A sum of squares for two coupled anharmonic coordinates

(a) A particle in two dimensions has H = −∇² + V with V = 2x⁴ + 4x²y² + 2y⁴ + x²y/2 − 4y² (ħ²/2m = 1). E₀ is its lowest energy. Enclose E₀ between a sum of squares and a Gaussian.
(b) As in (a), with V = 2x⁴ + 4x²y² + 2y⁴ + x²y − 4y².
(c) As in (a), with V = 2x⁴ + 4x²y² + 2y⁴ + 2x²y − 4y².

Bounds are rounded outwards (lower ones down, upper ones up). Gaps and percentages come from the rounded numbers as printed.

(a) For any real vector field W, H = ΣAᵢ†Aᵢ + U with Aᵢ = ∂ᵢ + Wᵢ and U = V + div W − |W|². So E₀ ≥ min U.

W = (x, y) has div W = 2 and |W|² = x² + y², so
  U = 2x⁴ + 4x²y² + 2y⁴ + x²y/2 − x² − 5y² + 2
    = 2(x² + y²/2 − 1/2)² + (3/2)(y² − 4/3)² + 2(xy + x/8)² + 31x²/32 − 7/6
and E₀ ≥ −7/6 > −1.17.

W = (2x, y/2) has div W = 5/2 and |W|² = 4x² + y²/4, so
  U = 2x⁴ + 4x²y² + 2y⁴ + x²y/2 − 4x² − 17y²/4 + 5/2
    = 2(x² + 15y²/16 − 17/16)² + (31/128)(y² − 17/31)² + (1/4)(xy + x)² + 21/124
and E₀ ≥ 21/124 > 0.16.

Upper bound. Let ψ² be Gaussian with variances (α, β) and mean (0, y₀), so that its kinetic energy is 1/(4α) + 1/(4β). Here ⟨V⟩ = 6α² + 4y₀²α + 4αβ + 2y₀⁴ + 12y₀²β + 6β² + y₀α/2 − 4y₀² − 4β. With α = 1/5, β = 2/5 and y₀ = 0, E₀ ≤ (5/4 + 5/8) + (6/25 + 8/25 + 24/25 − 8/5) = 359/200 < 1.80.

So 0.16 ≤ E₀ ≤ 1.80, a gap of 46% of the zero-point energy (3.58). Numerically (uncertified) E₀ ≈ 1.580. On the same scale the lower bounds −1.17 and 0.16 miss it by 77% and 40%, and the upper by 6.1%.

(b) W = (x, y) has div W = 2 and |W|² = x² + y², so
  U = 2x⁴ + 4x²y² + 2y⁴ + x²y − x² − 5y² + 2
    = 2(x² + y²/2 − 1/2)² + (3/2)(y² − 4/3)² + 2(xy + x/4)² + 7x²/8 − 7/6
and E₀ ≥ −7/6 > −1.17.

W = (2x, y/2) has div W = 5/2 and |W|² = 4x² + y²/4, so
  U = 2x⁴ + 4x²y² + 2y⁴ + x²y − 4x² − 17y²/4 + 5/2
    = 2(x² + 7y²/8 − 9/8)² + (15/32)(y² − 1/3)² + (1/2)(xy + x)² − 1/12
and E₀ ≥ −1/12 > −0.09.

W = (2x, 2x²/3 + 2y/3) has div W = 8/3 and |W|² = 4x⁴/9 + 8x²y/9 + 4x² + 4y²/9, so
  U = 14x⁴/9 + 4x²y² + 2y⁴ + x²y/9 − 4x² − 40y²/9 + 8/3
    = (14/9)(x² + 9y²/8 + y/28 − 9/7)² + (1/32)(y² − 2y − 16/9)² + x²y²/2 + (5/126)(y − 1)² − 7/162
and E₀ ≥ −7/162 > −0.05.

Upper bound. Here ⟨V⟩ = 6α² + 4y₀²α + 4αβ + 2y₀⁴ + 12y₀²β + 6β² + y₀α − 4y₀² − 4β. With α = 1/5, β = 2/5 and y₀ = 0, E₀ ≤ (5/4 + 5/8) + (6/25 + 8/25 + 24/25 − 8/5) = 359/200 < 1.80.

So −0.05 ≤ E₀ ≤ 1.80, a gap of 52% of the zero-point energy (3.57). Numerically (uncertified) E₀ ≈ 1.569. On the same scale the lower bounds −1.17, −0.09 and −0.05 miss it by 77%, 46% and 45%, and the upper by 6.5%.

(c) W = (x, y) has div W = 2 and |W|² = x² + y², so
  U = 2x⁴ + 4x²y² + 2y⁴ + 2x²y − x² − 5y² + 2
    = 2(x² + y²/2 − 3/4)² + (3/2)(y² − 7/6)² + 2(xy + x/2)² + 3x²/2 − 7/6
and E₀ ≥ −7/6 > −1.17.

W = (3x/2, y/2) has div W = 2 and |W|² = 9x²/4 + y²/4, so
  U = 2x⁴ + 4x²y² + 2y⁴ + 2x²y − 9x²/4 − 17y²/4 + 2
    = 2(x² + 3y²/4 − 13/16)² + (7/8)(y² − 29/28)² + (xy + x)² − 29/112
and E₀ ≥ −29/112 > −0.26.

W = (7x/4, 3x²/4 + y/2) has div W = 9/4 and |W|² = 9x⁴/16 + 3x²y/4 + 49x²/16 + y²/4, so
  U = 23x⁴/16 + 4x²y² + 2y⁴ + 5x²y/4 − 49x²/16 − 17y²/4 + 9/4
    = (23/16)(x² + 24y²/23 − 57/46)² + (10/23)(y² − 49/80)² + (xy + 5x/8)² + 7x²/64 − 77/640
and E₀ ≥ −77/640 > −0.13.

Upper bound. Here ⟨V⟩ = 6α² + 4y₀²α + 4αβ + 2y₀⁴ + 12y₀²β + 6β² + 2y₀α − 4y₀² − 4β. With α = 1/5, β = 2/5 and y₀ = −1/10, E₀ ≤ (5/4 + 5/8) + (6/25 + 41/125 + 5041/5000 − 1/25 − 41/25) = 1107/625 < 1.78.

So −0.13 ≤ E₀ ≤ 1.78, a gap of 54% of the zero-point energy (3.53). Numerically (uncertified) E₀ ≈ 1.528. On the same scale the lower bounds −1.17, −0.26 and −0.13 miss it by 76%, 51% and 47%, and the upper by 7.1%.